Ground-state bootstrap of a soft mode with three components

On the whole of ℝ³, with ħ = 1, H = ½(p_x² + p_y² + p_z²) + V and
  V = 3(x² + y² + z²) + (x² + y² + z²)² − 0.5(x²y² + x²z² + y²z²) + 0.5(x + y + z).
Bound the ground energy E₀ on both sides.

Bounds, including derived ones, are rounded outwards (lower ones down, upper ones up). Widths, growth factors and percentages come from the printed numbers, and keep two significant digits.

Expanded, V = x⁴ + 1.5x²y² + 1.5x²z² + y⁴ + 1.5y²z² + z⁴ + 3x² + 3y² + 3z² + 0.5x + 0.5y + 0.5z. The ground state is invariant under (y, z) → (z, y) and (x, y) → (y, x). The partial derivatives of V are
  V_x = 4x³ + 3xy² + 3xz² + 6x + 0.5
  V_y = 3x²y + 4y³ + 3yz² + 6y + 0.5
  V_z = 3x²z + 3y²z + 4z³ + 6z + 0.5
Stationarity, ⟨[H, O]⟩ = 0, gives
  O = xp_x: ⟨p_x²⟩ = 4⟨x⁴⟩ + 3⟨x²y²⟩ + 3⟨x²z²⟩ + 6⟨x²⟩ + 0.5⟨x⟩
  O = p_x: 4⟨x³⟩ + 3⟨xy²⟩ + 3⟨xz²⟩ + 6⟨x⟩ + 0.5 = 0
So E₀ = ⟨ε⟩, with ε = 3x⁴ + 4.5x²y² + 4.5x²z² + 3y⁴ + 4.5y²z² + 3z⁴ + 6x² + 6y² + 6z² + 0.75x + 0.75y + 0.75z.

Every state has ⟨O†O⟩ ≥ 0, and the ground state also has ⟨O†[H, O]⟩ ≥ 0, as O cannot lower its energy. For O = ∂_x + W, with a polynomial W, these are ⟨P⟩ ≥ 0 and ⟨N⟩ ≥ 0, where
  P = xV_x + W² − W_x, N = ½V_xx − 2WV_x + 0.5|∇W|², and likewise in the other variables.

From below:
  O = ∂_x + 0.2 + 2.8x − 0.1x² − 0.1y² − 0.1z²: P₁ = 4.01x⁴ + 3.02x²y² + 3.02x²z² + 0.01y⁴ + 0.02y²z² + 0.01z⁴ − 0.56x³ − 0.56xy² − 0.56xz² + 13.8x² − 0.04y² − 0.04z² + 1.82x − 2.76
  O = ∂_y + 0.2 + 2.8y − 0.1x² − 0.1y² − 0.1z²: P₂ = 0.01x⁴ + 3.02x²y² + 0.02x²z² + 4.01y⁴ + 3.02y²z² + 0.01z⁴ − 0.56x²y − 0.56y³ − 0.56yz² − 0.04x² + 13.8y² − 0.04z² + 1.82y − 2.76
  O = ∂_z + 0.2 + 2.8z − 0.1x² − 0.1y² − 0.1z²: P₃ = 0.01x⁴ + 0.02x²y² + 3.02x²z² + 0.01y⁴ + 3.02y²z² + 4.01z⁴ − 0.56x²z − 0.56y²z − 0.56z³ − 0.04x² − 0.04y² + 13.8z² + 1.82z − 2.76
  ε − 0.5P₁ − 0.5P₂ − 0.5P₃ = 0.985x⁴ + 1.47x²y² + 1.47x²z² + 0.985y⁴ + 1.47y²z² + 0.985z⁴ + 0.28x³ + 0.28x²y + 0.28x²z + 0.28xy² + 0.28xz² + 0.28y³ + 0.28y²z + 0.28yz² + 0.28z³ − 0.86x² − 0.86y² − 0.86z² − 0.16x − 0.16y − 0.16z + 4.14
This equals 3.87 + vᵀGv, where the positive pivots of G's Gaussian elimination show that it is a sum of squares:
  v = (z², y², x², z, y, x, 1), G = [0.985, 0.735, 0.735, 0.14, 0.14, 0.14, −0.467; 0.735, 0.985, 0.735, 0.14, 0.14, 0.14, −0.467; 0.735, 0.735, 0.985, 0.14, 0.14, 0.14, −0.467; 0.14, 0.14, 0.14, 0.074, 0, 0, −0.08; 0.14, 0.14, 0.14, 0, 0.074, 0, −0.08; 0.14, 0.14, 0.14, 0, 0, 0.074, −0.08; −0.467, −0.467, −0.467, −0.08, −0.08, −0.08, 0.27], pivots ≈ 0.99, 0.44, 0.36, 0.050, 0.039, 0.0061, 0.0035
Hence E₀ ≥ 3.87.

From above:
  O = ∂_x + 3.1x: N₄ = −24.8x⁴ − 18.6x²y² − 18.6x²z² − 31.2x² + 1.5y² + 1.5z² − 3.1x + 7.805
  O = ∂_y + 3.1y: N₅ = −18.6x²y² − 24.8y⁴ − 18.6y²z² + 1.5x² − 31.2y² + 1.5z² − 3.1y + 7.805
  O = ∂_z + 3.1z: N₆ = −18.6x²z² − 18.6y²z² − 24.8z⁴ + 1.5x² + 1.5y² − 31.2z² − 3.1z + 7.805
  −ε − 0.17N₄ − 0.17N₅ − 0.17N₆ + 0.03V_x + 0.03V_y + 0.03V_z = 1.216x⁴ + 1.824x²y² + 1.824x²z² + 1.216y⁴ + 1.824y²z² + 1.216z⁴ + 0.12x³ + 0.09x²y + 0.09x²z + 0.09xy² + 0.09xz² + 0.12y³ + 0.09y²z + 0.09yz² + 0.12z³ − 1.206x² − 1.206y² − 1.206z² − 0.043x − 0.043y − 0.043z − 3.93555
This equals −4.33 + vᵀGv:
  v = (z², y², x², z, y, x, 1), G = [1.216, 0.912, 0.912, 0.06, 0.045, 0.045, −0.62; 0.912, 1.216, 0.912, 0.045, 0.06, 0.045, −0.62; 0.912, 0.912, 1.216, 0.045, 0.045, 0.06, −0.62; 0.06, 0.045, 0.045, 0.034, 0, 0, −0.0215; 0.045, 0.06, 0.045, 0, 0.034, 0, −0.0215; 0.045, 0.045, 0.06, 0, 0, 0.034, −0.0215; −0.62, −0.62, −0.62, −0.0215, −0.0215, −0.0215, 0.39445], pivots ≈ 1.2, 0.53, 0.43, 0.031, 0.031, 0.031, 0.0058
Hence E₀ ≤ 4.33.

Give weight 1 to x, y and z and weight 2 to each momentum. Both conditions, for all O up to a total weight, and stationarity, for products of two such O, form a semidefinite program in the moments. Its least and greatest ⟨H⟩ bound E₀, and its duals are checked exactly. The width between the bounds is relative to the zero-point energy, E₀ − min V ≈ 4.14.

constraints | free moments | lower | upper | width | seconds
⟨V⟩ with position moments only | 10 | −0.0622 | none | — | 0.02
weight 2, without ⟨O†[H, O]⟩ ≥ 0 | 9 | 3.90 | none | — | 0.02
weight 2 (13 operators) | 13 | 3.90 | 4.30 | 0.097 | 0.03
weight 3 (32 operators) | 34 | 4.07710 | 4.0852 | 0.0020 | 0.1
weight 4 (71 operators) | 62 | 4.07741541 | 4.077442 | 6.4×10⁻⁶ | 2
weight 5 (140 operators) | 118 | 4.07741589 | 4.07741590 | 2.4×10⁻⁹ | 17

Trial states give E₀ ≤ 4.0790 (Hartree product) and E₀ ≤ 4.07741590 (24 oscillator states a variable). The bootstrap's upper bound passes the first at weight 4.

With constraints left out at weight 3, each bound's distance from the opposite end of the best interval, [4.07741589, 4.07741590], grows by the factor in brackets:

restriction | lower | upper
momenta appear in no product | 4.0751 (×7.3) | 4.30 (×29)
no O above weight 2 mixes variables | 4.0717 (×18) | 4.093 (×2.0)
⟨O†O⟩ only without momenta | 2.23 (×5800) | 4.29 (×27)
⟨O†[H, O]⟩ ≥ 0 only to weight 2, stationarity kept | 3.90 (×560) | 4.30 (×29)
⟨O†O⟩ only to weight 2 | 3.90 (×560) | 4.30 (×29)

The same constraints bound other means. The further columns are uncertified.

mean of | certified at weight 3 | a loose optimum at weight 2, without ⟨O†[H, O]⟩ ≥ 0 | Hartree product state
x | [−0.05643, −0.05573] | −0.054 | −0.056
x² | [0.16945, 0.17031] | 0.18 | 0.17
xy | [0.00274, 0.00329] | 0.0027 | 0.0031
x⁴ | [0.0839, 0.0860] | 0.035 | 0.084
p_x² | [1.4994, 1.5041] | 1.40 | 1.50

The covariance of x and y is in [−0.00045, 0.00019], which leaves its sign open. A Gaussian with variances 0.17, 0.17 and 0.17, centred at (−0.06, −0.06, −0.06), gives E₀ ≤ 4.08506, above the best upper bound by 0.18% of the zero-point energy. The harmonic approximation min V + ½Σω, with min V ≈ −0.062 and ω ≈ 2.47, 2.47, 2.49, gives 3.653, which is provably too low.